Energy bounds for the spin-½ transverse-field Ising chain with bonds from the substitution A → ABBB, B → AA

An infinite chain has spins Sₙ of length ½ (ħ = 1). A bond of type A adds −SˣₙSˣₙ₊₁ to H, and one of type B adds −0.5 SˣₙSˣₙ₊₁. Each site adds −0.5 Sᶻₙ. The letters are those of the infinite word that A → ABBB, B → AA generates. Bound the ground-state energy per site, e.

Bounds are rounded outwards (lower ones down, upper ones up). Gaps come from the printed bounds.

The word begins ABBBAAAAAAABBBABBBABBBAB. The letter counts transform by [[1, 2], [3, 0]], with leading eigenvalue 3, so A and B have frequencies 1/2 and 1/2. Counting longer words in the substituted ones gives theirs likewise. Share each term equally among the windows of three spins that hold it. H is the sum of the windows' operators, so e is at least the mean of their lowest levels.

bonds | frequency | operator | lowest level
AA | 1/3 | −0.5 Sˣ₁Sˣ₂ − 0.5 Sˣ₂Sˣ₃ − (1/6) Sᶻ₁ − (1/6) Sᶻ₂ − (1/6) Sᶻ₃ | −0.3395
AB | 1/6 | −0.5 Sˣ₁Sˣ₂ − 0.25 Sˣ₂Sˣ₃ − (1/6) Sᶻ₁ − (1/6) Sᶻ₂ − (1/6) Sᶻ₃ | −0.3051
BA | 1/6 | −0.25 Sˣ₁Sˣ₂ − 0.5 Sˣ₂Sˣ₃ − (1/6) Sᶻ₁ − (1/6) Sᶻ₂ − (1/6) Sᶻ₃ | −0.3051
BB | 1/3 | −0.25 Sˣ₁Sˣ₂ − 0.25 Sˣ₂Sˣ₃ − (1/6) Sᶻ₁ − (1/6) Sᶻ₂ − (1/6) Sᶻ₃ | −0.2733

So e ≥ −0.3060.

From above, cut the chain into blocks in symmetrized ground states, so that cut bonds average to zero. For example, open blocks have ground energies −0.559 for A, −0.515 for B, −1.190 for AAA, −1.141 for AAB, −1.092 for ABB, −1.093 for BAB and −1.047 for BBB. Optimized cuts give e ≤ −0.272 for blocks of up to 2 spins, −0.2821 for 4, −0.2842 for 6, −0.2876 for 8, −0.2887 for 10, −0.2890 for 12 and −0.2892 for 14. With up to six, the main blocks are ABBBA (33% of the spins), AAAAA (22%) and BBABB (22%). After 6 substitutions A and B become blocks of 862 and 596 spins that tile the chain with the frequencies of A and B. On them, matrix-product states of bond dimension 16 have energies of at most −252.18 and −171.53, so the mean energy over the mean length gives e ≤ −0.2906.

In the optimized lower bounds below, each window may pass to the next any operator on their common spins, which can beat the shares printed above. A gap is the distance to −0.2906, as a fraction of |e| ≈ 0.2906.

spins | words | equal shares | gap | optimized | gap | time
3 | 4 | −0.3060 | 5.3% | −0.3001 | 3.3% | 0.09 s
4 | 7 | −0.302 | 3.9% | −0.2951 | 1.5% | 0.2 s
5 | 9 | −0.2993 | 3.0% | −0.2929 | 0.79% | 0.7 s
6 | 11 | −0.2978 | 2.5% | −0.2919 | 0.45% | 5 s

Hence −0.2919 ≤ e ≤ −0.2906. The lower bound comes from the optimized windows of six spins in this table, by a separate certificate that is not printed.